Which occupied and virtual blocks of T1 and T2 matter: two O–F σ bonds and three lone pairs of oxygen difluoride with its F1–O and O–F3 bonds stretched to 2.55 Å

Oxygen difluoride (F₂O, SMILES FOF, with its heavy atoms numbered from the left), with its F1–O and O–F3 bonds stretched from 1.37 to 2.55 Å. We keep 10 electrons in 7 localized RHF/cc-pVDZ orbitals, and freeze the other 16. Filled in the mean field: 1 = s(F1), 2 = s(F3), 3 = p(F3), 4 = σ(F1–O), 5 = σ(O–F3). Empty: 6 = σ*(F1–O), 7 = σ*(O–F3).

H = Σ h_pq E_pq + ½ Σ (pq|rs)(E_pq E_rs − δ_qr E_ps), where E_pq = a_p†a_q + b_p†b_q, and a and b annihilate up and down electrons. Our bounds are for this finite model, defined by these rounded integrals, with h_pq = h_qp, (pq|rs) = (qp|rs) = (rs|pq) and all others zero. Repulsion integrals under 3 were replaced by their mean field. All energies are in millihartree.
h11 = −4336, h22 = −5671, h33 = −4827, h44 = −3247, h55 = −3951, h66 = −3230, h77 = −3875, h14 = −106, h15 = 1, h16 = −78, h24 = 1, h25 = −98, h27 = 62, h45 = 3, h46 = −221, h47 = −5, h56 = 5, h57 = 866, h67 = −14
(11|11) = 914, (11|22) = 129, (11|33) = 129, (11|44) = 553, (11|55) = 163, (11|66) = 527, (11|77) = 169, (22|22) = 914, (22|33) = 885, (22|44) = 163, (22|55) = 553, (22|66) = 169, (22|77) = 527, (33|33) = 925, (33|44) = 163, (33|55) = 527, (33|66) = 169, (33|77) = 503, (44|44) = 517, (44|55) = 283, (44|66) = 528, (44|77) = 314, (55|55) = 517, (55|66) = 314, (55|77) = 528, (66|66) = 556, (66|77) = 353, (77|77) = 556
(14|14) = 89, (16|16) = 84, (23|23) = 179, (25|25) = 89, (27|27) = 84, (35|35) = 23, (37|37) = 22, (45|45) = 7, (46|46) = 299, (47|47) = 10, (56|56) = 10, (57|57) = 299, (67|67) = 13
(11|14) = −8, (11|16) = −10, (11|25) = 5, (11|27) = −6, (11|46) = 323, (11|47) = 3, (11|57) = 35, (11|67) = 3, (22|14) = 5, (22|16) = 6, (22|25) = −8, (22|27) = 10, (22|46) = −35, (22|56) = −3, (22|57) = −323, (22|67) = 3, (33|14) = 5, (33|16) = 6, (33|25) = 3, (33|46) = −35, (33|57) = −299, (33|67) = 3, (44|14) = 17, (44|16) = 19, (44|25) = 9, (44|27) = −13, (44|46) = 50, (44|57) = 128, (55|14) = 9, (55|16) = 13, (55|25) = 17, (55|27) = −19, (55|46) = −128, (55|57) = −50, (66|14) = 11, (66|16) = 16, (66|25) = 9, (66|27) = −15, (66|57) = 155, (77|14) = 9, (77|16) = 15, (77|25) = 11, (77|27) = −16, (77|46) = −155
(14|16) = 86, (14|57) = 4, (16|46) = −8, (16|57) = 8, (23|35) = 4, (23|37) = −4, (25|27) = −86, (25|46) = −4, (27|46) = 8, (27|57) = −8, (35|37) = −22, (45|47) = 8, (45|56) = −8, (45|67) = −10, (46|57) = −102, (46|67) = 3, (47|56) = −10, (47|67) = −11, (56|67) = 11, (57|67) = −3

We want the energy E of the lowest singlet to within 0.07, using only some blocks of the three-index conditions. A block takes each factor from one class of the mean field's orbitals: occupied (o), {1,2,3,4,5}; virtual (v), {6,7}. The variational 2-RDM (two-electron reduced density matrix) lower bound, or bootstrap, is a semidefinite program. Its unknowns are the one- and two-body moments (expectation values), and it minimizes ⟨H⟩ under conditions that the true state meets. The moments that it finds, the minimizer, need not be those of any state. They can be taken real, and averaged over spin rotations and the changes of orbitals' signs that leave H unchanged. We start with the sum rules ⟨N⟩ = 10, ⟨E_pq N⟩ = 10⟨E_pq⟩ and ⟨S²⟩ = 0, and with ⟨O†O⟩ ≥ 0 for every O that removes two electrons (the P condition), adds two (Q) or moves one (G). At each step we try further conditions, shortlist them, and from that list keep the cheapest that meets the target, or else the cheapest that gains at least three quarters as much as the best. A new block can be a matrix of its own, or share one with other blocks, which adds the entries between them. If it joins the last matrix that we kept, we count only the rise in cost.

For orbital 1, say, α1 = a1†a1, β1 = b1†b1, α1′ = 1 − α1, n1 = E11, q1 = n1 − 1, S1 is its spin, and s1 projects on single occupation. A configuration lists the number of electrons in each orbital. The upper bound comes from a trial state, here the lowest singlet eigenvector, at −27352.195. Its main configurations, with their weights rounded down, are 2222200 29.1%, 2221111 21.3%, 2220220 18.4%, 2222002 18.3%, 2220022 11.5%, 2222101 0.24%. Numbers are computed in floating point unless they are called proved. Proved bounds are rounded outwards. Unproved energies and gains can be off by 1 in their last digit, as we round them so that they add up. Working uses the printed numbers, an expectation value given without working uses the unrounded moments, and a 0 may be a small number rounded.

Step 1. P, Q and G give −27354.040, which leaves a gap of 1.845. We show a few of the moments, rounded, in units of 10⁻⁴. We mostly pick ones that differ a lot from the trial state's, or that a test below depends on.
moment | meaning | trial state | minimizer
s4 | σ(F1–O) singly occupied | 2193 | 937
s7 | σ*(O–F3) singly occupied | 2187 | 932
q4q6 | excess electrons in σ(F1–O) times excess electrons in σ*(F1–O) | −7798 | −9053
S4·S7 | spin correlation of σ(F1–O) and σ*(O–F3) | −1072 | −225
S5·S6 | spin correlation of σ(O–F3) and σ*(F1–O) | −1072 | −230
E64² | a pair from σ(F1–O) to σ*(F1–O) | −7594 | −8808
E75² | a pair from σ(O–F3) to σ*(O–F3) | −7592 | −8790
Against the trial state, the minimizer changes the terms of H that move no electrons by +67.02. Among the others, it saves most on moving a pair from σ(F1–O) to σ*(F1–O) (−36.28), then a pair from σ(O–F3) to σ*(O–F3) (−35.80), then two electrons from σ(F1–O) and σ(O–F3) to σ*(F1–O) and σ*(O–F3) (−13.33).

To find the numbered tests, we scan thousands of simple three-index inequalities at the minimizer, and pick a few that it breaks, favouring short ones with a large estimated gain.

Erdahl's T1 condition is ⟨O†O + OO†⟩ ≥ 0 for any sum O of products of three annihilators. The three-body terms cancel.
(1) This tests the amplitude for moving two electrons from σ(O–F3) and σ*(F1–O) to σ(F1–O) and σ*(O–F3) with the T1 operators u = b4a6a7, v = a4a5b6 and w = a5a6b6, writing (u,v) for ⟨u†v + vu†⟩.
(u,u) = ⟨β4α6α7 + β4′α6′α7′⟩ = ⟨1 − β4 − α6 − α7 + β4α6 + β4α7 + α6α7⟩ = 10000 − 6037 − 3973 − 3975 + 177 + 2661 + 1172 = 25
(v,v) = ⟨α4α5β6 + α4′α5′β6′⟩ = ⟨1 − α4 − α5 − β6 + α4α5 + α4β6 + α5β6⟩ = 10000 − 6037 − 6047 − 3973 + 3247 + 177 + 2665 = 32
(w,w) = ⟨α5α6β6 + α5′α6′β6′⟩ = ⟨1 − α5 − α6 − β6 + α5α6 + α5β6 + α6β6⟩ = 10000 − 6047 − 3973 − 3973 + 2511 + 2665 + 3506 = 4689
(u,v) = 0
(u,w) = ⟨−a7†b4†b6a5⟩ = −753
(v,w) = ⟨a6†a4 − a6†a4α5 − a6†a4β6⟩ = −56 − (−21) − 241 = −276
For O = 5u + 2v + w, (O,O) = 25(25) + 4(32) + 4689 + 20(0) + 10(−753) + 4(−276) = −3192, which is impossible. The trial state gives 2072.

T2 is like T1, but for products of a creator followed by two annihilators.
(2) This tests the amplitude for moving two electrons from σ(O–F3) and σ*(F1–O) to σ(F1–O) and σ*(O–F3) with the T2 operators u = b5†a4b6 and v = b7†a6b6.
(u,u) = ⟨α4β5′β6 + α4′β5β6′⟩ = ⟨β5 − α4β5 + α4β6 − β5β6⟩ = 6047 − 3685 + 177 − 2511 = 28
(v,v) = ⟨α6β6β7′ + α6′β6′β7⟩ = ⟨β7 + α6β6 − α6β7 − β6β7⟩ = 3975 + 3506 − 1612 − 1172 = 4697
(u,v) = ⟨−a4†b7†b5a6⟩ = −753
For O = 6u + v, (O,O) = 36(28) + 4697 + 12(−753) = −3331, which is impossible. The trial state gives 3899.

A condition's cost is its number of Lagrange multipliers: one for an equation or inequality, and r(r + 1)/2 for each spin block with r rows, which makes 3724 for P, Q and G. Its least eigenvalue is that of its matrix at the current minimizer, in the moments' units, with a row for each distinct product of operators. Its gain is the rise in the bound when we add it and solve again.
condition | cost | least eigenvalue | gain
T1 on ooo | 875 | 3225 | 0.000
T1 on oov | 1485 | −348 | 0.482
T1 on ovv | 225 | −349 | 0.572
T1 on vvv | 3 | 4369 | 0.000
T2 on o†oo | 9150 | 0.18 | 0.000
T2 on o†ov | 6325 | −483 | 0.586
T2 on o†vv | 225 | 3220 | 0.000
T2 on v†oo | 1485 | 3255 | 0.000
T2 on v†ov | 1030 | −478 | 0.561
T2 on v†vv | 39 | 25 | 0.000
We keep T1 on ovv, and the gap falls to 1.273.

Step 2.
moment | meaning | trial state | minimizer
q4q7 | excess electrons in σ(F1–O) times excess electrons in σ*(O–F3) | −388 | 1630
q5q6 | excess electrons in σ(O–F3) times excess electrons in σ*(F1–O) | −388 | 1627
q6q7 | excess electrons in σ*(F1–O) times excess electrons in σ*(O–F3) | 383 | −1629
S5·S6 | spin correlation of σ(O–F3) and σ*(F1–O) | −1072 | −821
E74E65 | electrons from σ(F1–O) to σ*(O–F3) and from σ(O–F3) to σ*(F1–O) | 7021 | 5373

(3) This tests the amplitude for moving an electron from σ(F1–O) to σ*(F1–O) with the T2 operators u = b5†a4b6, v = b5†b4a6 and w = b5†a6b6.
(u,u) = ⟨α4β5′β6 + α4′β5β6′⟩ = ⟨β5 − α4β5 + α4β6 − β5β6⟩ = 219
(v,v) = ⟨β4β5′α6 + β4′β5α6′⟩ = ⟨β5 − β4β5 + β4α6 − β5α6⟩ = 529
(w,w) = ⟨β5′α6β6 + β5α6′β6′⟩ = ⟨β5 − β5α6 − β5β6 + α6β6⟩ = 3105
(u,v) = ⟨−a4†b6†b4a6⟩ = 341
(u,w) = ⟨−a6†a4β5 + a6†a4β6⟩ = 329
(v,w) = ⟨b6†b4β5 − b6†b4α6⟩ = −161
For O = 9u − 6v − w, (O,O) = 81(219) + 36(529) + 3105 − 108(341) − 18(329) + 12(−161) = −4794, which is impossible. The trial state gives 3378.

(4) This tests the amplitude for moving an electron from σ(F1–O) to σ*(F1–O) with the T1 operators u = b4a6a7, v = a4b6a7 and w = a6b6a7.
(u,u) = ⟨β4α6α7 + β4′α6′α7′⟩ = ⟨1 − β4 − α6 − α7 + β4α6 + β4α7 + α6α7⟩ = 230
(v,v) = ⟨α4β6α7 + α4′β6′α7′⟩ = ⟨1 − α4 − β6 − α7 + α4β6 + α4α7 + β6α7⟩ = 523
(w,w) = ⟨α6β6α7 + α6′β6′α7′⟩ = ⟨1 − α6 − β6 − α7 + α6β6 + α6α7 + β6α7⟩ = 3104
(u,v) = ⟨−a4†b6†b4a6⟩ = 341
(u,w) = ⟨b6†b4 − b6†b4α6 − b6†b4α7⟩ = −349
(v,w) = ⟨−a6†a4 + a6†a4β6 + a6†a4α7⟩ = 141
For O = 8u − 5v + w, (O,O) = 64(230) + 25(523) + 3104 − 80(341) + 16(−349) − 10(141) = −3375, which is impossible. The trial state gives 3172.

From here on we list a block on its own only if its least eigenvalue is negative, and among the six lowest for single blocks. We try only a few shared matrices: up to five that add a block to the last matrix that we kept and, from step 3, up to two that pair new blocks of the other type, T1 or T2. Where there are more to choose from, we compare their least eigenvalues, and favour low ones. We solve with 12 conditions, and list 6.
condition | cost | least eigenvalue | gain
T1 on oov | 1485 | −18 | 0.009
T2 on o†ov | 6325 | −20 | 0.016
T2 on v†ov | 1030 | −18 | 0.009
T1 on ovv and ooo in one matrix | 1725 | −79 | 0.130
T1 on ovv and oov in one matrix | 2585 | −118 | 0.244
T1 on ovv and vvv in one matrix | 43 | −56 | 0.196
The last addition has cut the gain of T1 on oov from 0.482 to 0.009. We keep T1 on ovv and vvv in one matrix, and the gap falls to 1.077.

Step 3.
moment | meaning | trial state | minimizer
q4q5 | excess electrons in σ(F1–O) times excess electrons in σ(O–F3) | 390 | −1728
q4q7 | excess electrons in σ(F1–O) times excess electrons in σ*(O–F3) | −388 | 1720
E75 | an electron from σ(O–F3) to σ*(O–F3) | 117 | −98
E45E76 | electrons from σ(O–F3) to σ(F1–O) and from σ*(F1–O) to σ*(O–F3) | 6922 | 8156
E74E65 | electrons from σ(F1–O) to σ*(O–F3) and from σ(O–F3) to σ*(F1–O) | 7021 | 5413

(5) This tests the amplitude for moving a pair from σ(F1–O) to σ*(F1–O) with the T2 operators u = b7†a6b6, v = a5†a4a6 and w = b7†a4b4.
(u,u) = ⟨α6β6β7′ + α6′β6′β7⟩ = ⟨β7 + α6β6 − α6β7 − β6β7⟩ = 4213 + 2994 − 1650 − 841 = 4716
(v,v) = ⟨α4α5′α6 + α4′α5α6′⟩ = ⟨α5 − α4α5 + α4α6 − α5α6⟩ = 5999 − 2613 + 742 − 2686 = 1442
(w,w) = ⟨α4β4β7′ + α4′β4′β7⟩ = ⟨β7 + α4β4 − α4β7 − β4β7⟩ = 4213 + 4789 − 3303 − 2679 = 3020
(u,v) = ⟨−a4†b7†b6a5⟩ = −2588
(u,w) = ⟨a6†b6†b4a4⟩ = −3770
(v,w) = ⟨a6†b7†b4a5⟩ = 1937
For O = 4u + 3v + 3w, (O,O) = 16(4716) + 9(1442) + 9(3020) + 24(−2588) + 24(−3770) + 18(1937) = −2112, which is impossible. The trial state gives 5335.

(6) This tests the amplitude for moving an electron from σ(F1–O) to σ*(F1–O) with the T1 operators u = a4a5b6, v = b4a5a6 and w = a4b4a5.
(u,u) = ⟨α4α5β6 + α4′α5′β6′⟩ = ⟨1 − α4 − α5 − β6 + α4α5 + α4β6 + α5β6⟩ = 259
(v,v) = ⟨β4α5α6 + β4′α5′α6′⟩ = ⟨1 − β4 − α5 − α6 + β4α5 + β4α6 + α5α6⟩ = 497
(w,w) = ⟨α4β4α5 + α4′β4′α5′⟩ = ⟨1 − α4 − β4 − α5 + α4β4 + α4α5 + β4α5⟩ = 3016
(u,v) = ⟨−a4†b6†b4a6⟩ = 353
(u,w) = ⟨b6†b4 − b6†b4α4 − b6†b4α5⟩ = 281
(v,w) = ⟨−a6†a4 + a6†a4β4 + a6†a4α5⟩ = −152
For O = 8u − 6v − w, (O,O) = 64(259) + 36(497) + 3016 − 96(353) − 16(281) + 12(−152) = −2724, which is impossible. The trial state gives 1851.

We solve with 12 conditions, and list 7.
condition | cost | least eigenvalue | gain
T1 on oov | 1485 | −22 | 0.007
T2 on o†ov | 6325 | −2.9 | 0.001
T2 on v†ov | 1030 | −14 | 0.008
T1 on ovv, vvv and ooo in one matrix | 1805 | −88 | 0.175
T1 on ovv, vvv and oov in one matrix | 2685 | −160 | 0.722
T2 on o†ov and v†oo in one matrix | 13810 | −169 | 0.155
T2 on o†vv and v†ov in one matrix | 2155 | −91 | 0.125
We keep T1 on ovv, vvv and oov in one matrix, and the gap falls to 0.355.

Step 4.
moment | meaning | trial state | minimizer
q4q5 | excess electrons in σ(F1–O) times excess electrons in σ(O–F3) | 390 | −245
q4q7 | excess electrons in σ(F1–O) times excess electrons in σ*(O–F3) | −388 | 247
q5q6 | excess electrons in σ(O–F3) times excess electrons in σ*(F1–O) | −388 | 236
E75 | an electron from σ(O–F3) to σ*(O–F3) | 117 | 63
E64² | a pair from σ(F1–O) to σ*(F1–O) | −7594 | −7681
Against the trial state, the minimizer changes the terms of H that move no electrons by +5.24. Among the others, it saves most on moving an electron from σ(O–F3) to σ*(O–F3) (−3.38), then a pair from σ(F1–O) to σ*(F1–O) (−2.60).

We solve with 10 conditions, and list 4.
condition | cost | least eigenvalue | gain
T2 on v†ov | 1030 | −0.44 | 0.000
T1 on ovv, vvv, oov and ooo in one matrix | 4005 | −9.0 | 0.077
T2 on o†ov and v†ov in one matrix | 12355 | −4.0 | 0.010
T2 on o†oo and o†ov in one matrix | 30475 | −4.0 | 0.011
We keep T1 on ovv, vvv, oov and ooo in one matrix, and the gap falls to 0.278.

In one more step we solve with 8 conditions, but the one that we would keep narrows the gap by only 3%. We stop without it.

T2′ extends T2 by letting each of its two squares add its own single annihilators, on any of the same orbitals, to O.
These four additions cost 6958, and fall short of the target. For comparison, P, Q and G would leave 0.278 with all of T1 at a cost of 6958, or 0.112 with all of T2′ at a cost of 74781.

For the conditions that we kept, the Lagrange multipliers write H as a constant plus terms with nonnegative expectation values (a sum-of-squares certificate, too long to print). Rounding them and the trial state, checking in exact arithmetic and rounding the result outwards proves −27352.473 ≤ E ≤ −27352.194.
Evaluating the certificate in the trial state shows where the remaining gap is, rounded so as to add up: 0.068 in Q, 0.054 in G and 0.156 in T1 on ovv, vvv, oov and ooo in one matrix. The other condition has under 0.001.